Building Bazley's bound for ¹Σ⁺, ³Σ⁺ and ³Π in LiH₃⁴⁺ (line, R = 1.5 bohr)

Two electrons move in the continuum around fixed nuclei: Li, H(1), H(2) and H(3) lie on a line in that order, with spacing R, where R = 1.5. In atomic units Ĥ = h₁ + h₂ + 1/r₁₂, with h = −∇²/2 − 3/r_Li − 1/r_H(1) − 1/r_H(2) − 1/r_H(3). Energies omit the nuclear repulsion, 2·1/1.5 + 3/1.5 + 1/3 + 3/3 + 3/4.5 ≈ 5.333. The point group is C∞v, of whose rotations about the z axis only multiples of 45° are used to sort the states. In each of the sectors ¹Σ⁺ (totally symmetric), ³Σ⁺ and ³Π (transforming like x), the levels are E₀ ≤ E₁ ≤ …, with each multiplet counted once. Which configurations carry the lower bound on E₀?

Bounds are rounded outwards (lower ones down, upper ones up). Gaps and percentages come from the printed numbers.

The states of h below −0.83 are counted by the eigenvalues above 1 of its Birman–Schwinger kernel. Expanding that in 2024 Sturmians, with a bound on the rest, shows that eigenvalue number 30 is at most 0.987, so there are only 29: 11×σ + 5×π + 3×δ + φ. Gaussian orbitals |i⟩ approximate those, and 2×π + 4×σ more, marked °, allow for correlation. Bounds on their residuals prove h ≥ Σ eᵢ|i⟩⟨i| − 0.83(1 − P), where P projects on all 37. These are the main ones used below, with their radius about the centre of charge, their mean inverse distance from each kind of centre (which shows where they sit) and their e:

orbital | √⟨r²⟩ | ⟨1/r_Li⟩ | ⟨1/r_H(1)⟩ | ⟨1/r_H(2)⟩ | ⟨1/r_H(3)⟩ | e
1σ | 1.57 | 2.98 | 0.69 | 0.34 | 0.22 | −5.739
2σ | 1.23 | 0.69 | 1.32 | 0.78 | 0.37 | −3.143
3σ | 2.13 | 0.48 | 0.67 | 1.05 | 0.75 | −2.456
1π | 1.93 | 0.78 | 0.63 | 0.38 | 0.25 | −2.254
4σ | 2.7 | 0.80 | 0.44 | 0.28 | 0.20 | −1.975
5σ | 2.8 | 0.44 | 0.53 | 0.66 | 0.86 | −1.754
2π | 2.4 | 0.45 | 0.51 | 0.53 | 0.37 | −1.673
6σ | 2.9 | 0.43 | 0.55 | 0.39 | 0.36 | −1.492
3π | 3.4 | 0.38 | 0.41 | 0.34 | 0.31 | −1.252
4π | 3.5 | 0.38 | 0.34 | 0.34 | 0.31 | −1.183
8σ | 4.5 | 0.39 | 0.28 | 0.21 | 0.17 | −1.074
5π | 4.4 | 0.29 | 0.30 | 0.31 | 0.25 | −0.979
7π° | 2.5 | 1.36 | 0.55 | 0.31 | 0.22 | −0.562
13σ° | 2.9 | 1.21 | 0.65 | 0.41 | 0.52 | −0.263
14σ° | 3.4 | 0.87 | 0.43 | 0.58 | 1.43 | −0.213
15σ° | 2.7 | 2.17 | 0.66 | 0.55 | 0.44 | −0.104

Without repulsion a configuration has its bare energy, the sum of its e. A state with an electron outside P is only known to lie above −5.739 − 0.83 = −6.569, a ceiling on every bound from these orbitals. Bazley's projection restores part of the repulsion: by Cauchy–Schwarz, 1/r₁₂ is at least the operator that is (Q r₁₂ Q)⁻¹ on a set Q of configurations and 0 elsewhere, so that replacement lowers every level. A bound is set either by an eigenvalue of the matrix inside Q or by something left outside. Q starts from the lowest configuration. Each later step adds the lowest one outside if that holds the bound down, and otherwise the one that gains most at that step. The first few give a certificate: with their bare energies D on a diagonal and a rounded matrix M ≥ Q r₁₂ Q, completing squares in D + M⁻¹ − x leaves as many negative ones as there are eigenvalues below x. That is done with the exact M⁻¹ and shown rounded, without terms under 0.0005, and rounding M and x can leave it a little below the table's row for the same configurations. The conclusions use each table's last row, and not these short certificates.

¹Σ⁺ has 15·16/2 (σ⊗σ) + 7·8/2 (π⊗π) + 3·4/2 (δ⊗δ) + 1·2/2 (φ⊗φ) = 155 configurations. From above, 256 correlated Gaussians give −9.7699, which leaves 1.7081 to recover from bare (1σ)².

added to Q | its bare energy | bound set by | E₀ ≥ | recovered
(1σ)² | −5.739 − 5.739 = −11.478 | Q's matrix | −10.119 | 79.6%
1σ 4σ | −5.739 − 1.975 = −7.714 | Q's matrix | −10.092 | 81.1%
1σ 15σ° | −5.739 − 0.104 = −5.843 | Q's matrix | −10.078 | 82.0%
1σ 2σ | −5.739 − 3.143 = −8.882 | Q's matrix | −10.064 | 82.8%
1σ 14σ° | −5.739 − 0.213 = −5.952 | Q's matrix | −10.050 | 83.6%
1σ 8σ | −5.739 − 1.074 = −6.813 | Q's matrix | −10.037 | 84.4%
1σ 13σ° | −5.739 − 0.263 = −6.002 | Q's matrix | −10.023 | 85.2%
all 155 |  | Q's matrix | −9.923 | 91.0%

For the first three, with x = −10.081:

rows of M | rows of M⁻¹, to four decimals | diagonal of D + M⁻¹ − x
0.737  −0.178  −0.122 | 1.4063  0.1442  0.0884 | 0.0093
−0.178  1.833  −0.159 | 0.1442  0.5638  0.0487 | 2.9308
−0.122  −0.159  2.200 | 0.0884  0.0487  0.4630 | 4.7010

The quadratic form is about 4.701(v₃ + 0.019v₁ + 0.010v₂)² + 2.930(v₂ + 0.049v₁)² + 0.0007v₁². Outside Q nothing is below 1σ 2σ at −8.882, so E₀ ≥ −10.081, against the table's −10.078.

³Σ⁺ has 15·14/2 (σ⊗σ) + 7·6/2 (π⊗π) + 3·2/2 (δ⊗δ) = 129 configurations. From above, 256 correlated Gaussians give −8.3335, which leaves 0.5485 to recover from bare 1σ 2σ.

added to Q | its bare energy | bound set by | E₀ ≥ | recovered
1σ 2σ | −5.739 − 3.143 = −8.882 | Q's matrix | −8.379 | 91.7%
1σ 3σ | −5.739 − 2.456 = −8.195 | Q's matrix | −8.368 | 93.7%
1σ 6σ | −5.739 − 1.492 = −7.231 | Q's matrix | −8.365 | 94.3%
2σ 4σ | −3.143 − 1.975 = −5.118 | Q's matrix | −8.363 | 94.6%
2σ 13σ° | −3.143 − 0.263 = −3.406 | Q's matrix | −8.361 | 95.0%
2σ 3σ | −3.143 − 2.456 = −5.599 | Q's matrix | −8.360 | 95.2%
2σ 5σ | −3.143 − 1.754 = −4.897 | Q's matrix | −8.359 | 95.4%
all 129 |  | Q's matrix | −8.348 | 97.4%

For the first three, with x = −8.366:

rows of M | rows of M⁻¹, to four decimals | diagonal of D + M⁻¹ − x
1.988  −0.637  −0.189 | 0.5437  0.1150  0.0406 | 0.0277
−0.637  3.074  −0.176 | 0.1150  0.3507  0.0275 | 0.5217
−0.189  −0.176  3.033 | 0.0406  0.0275  0.3338 | 1.4688

The quadratic form is about 1.469(v₃ + 0.028v₁ + 0.019v₂)² + 0.521(v₂ + 0.219v₁)² + 0.0016v₁². Outside Q nothing is below 1σ 4σ at −7.714, so E₀ ≥ −8.366, against the table's −8.365.

³Π has 15·7 (σ⊗π) + 7·3 (π⊗δ) + 3·1 (δ⊗φ) = 129 configurations. From above, 256 correlated Gaussians give −7.3618, which leaves 0.6312 to recover from bare 1σ 1π.

added to Q | its bare energy | bound set by | E₀ ≥ | recovered
1σ 1π | −5.739 − 2.254 = −7.993 | 1σ 2π | −7.412 | 92.0%
1σ 2π | −5.739 − 1.673 = −7.412 | Q's matrix | −7.412 | 92.0%
1σ 4π | −5.739 − 1.183 = −6.922 | Q's matrix | −7.406 | 93.0%
1σ 7π° | −5.739 − 0.562 = −6.301 | Q's matrix | −7.400 | 93.9%
1σ 3π | −5.739 − 1.252 = −6.991 | Q's matrix | −7.396 | 94.6%
1π 4σ | −2.254 − 1.975 = −4.229 | Q's matrix | −7.392 | 95.2%
1σ 5π | −5.739 − 0.979 = −6.718 | Q's matrix | −7.391 | 95.4%
all 129 |  | Q's matrix | −7.376 | 97.8%

For the first three, with x = −7.407:

rows of M | rows of M⁻¹, to four decimals | diagonal of D + M⁻¹ − x
1.720  −0.408  −0.301 | 0.6158  0.0975  0.0646 | 0.0298
−0.408  2.886  −0.465 | 0.0975  0.3693  0.0563 | 0.3643
−0.301  −0.465  3.572 | 0.0646  0.0563  0.2927 | 0.7777

The quadratic form is about 0.778(v₃ + 0.083v₁ + 0.072v₂)² + 0.360(v₂ + 0.258v₁)² + 0.0006v₁². Outside Q nothing is below 1σ 3π at −6.991, so E₀ ≥ −7.407, against the table's −7.406.

Taking out of the full Q every configuration with an orbital of one symmetry lowers the bounds by:

orbitals | ¹Σ⁺ | ³Σ⁺ | ³Π
σ | 1.555 (to bare (1σ)²) | 0.534 (to bare 1σ 2σ) | 0.617 (to bare 1σ 1π)
π | 0.034 | 0.002 | 0.617 (to bare 1σ 1π)
δ | under 0.001 | under 0.001 | 0.002
φ | under 0.001 | unused | under 0.001

The full bounds took 49 s. In the vector that attains each (uncertified), the slack comes from the projected repulsion and from replacing h by e. Those two parts reach from the unrounded bound up to that vector's own true energy, and so need not add up to the gap to the Gaussians' upper bound. That gap is also given relative to the ionization energy (the ion's ground energy, from a separate trial function, less this level's upper bound: −5.735 + 9.769 = 4.034 for ¹Σ⁺, −5.735 + 8.333 = 2.598 for ³Σ⁺, −5.735 + 7.361 = 1.626 for ³Π).

sector | leading weights | true − projected repulsion | ⟨h₁ + h₂⟩ − bare | gap
¹Σ⁺ | (1σ)² 0.978, 1σ 2σ 0.0087, 1σ 4σ 0.0058 | 1.6302 − 1.4712 = 0.1590 | 0.0168 | 0.1531 (3.8%)
³Σ⁺ | 1σ 2σ 0.936, 1σ 3σ 0.061, 1σ 6σ 0.00064 | 0.4945 − 0.4879 = 0.0066 | 0.0086 | 0.0145 (0.56%)
³Π | 1σ 1π 0.902, 1σ 2π 0.079, 1σ 4π 0.0071 | 0.5573 − 0.5484 = 0.0089 | 0.0091 | 0.0142 (0.87%)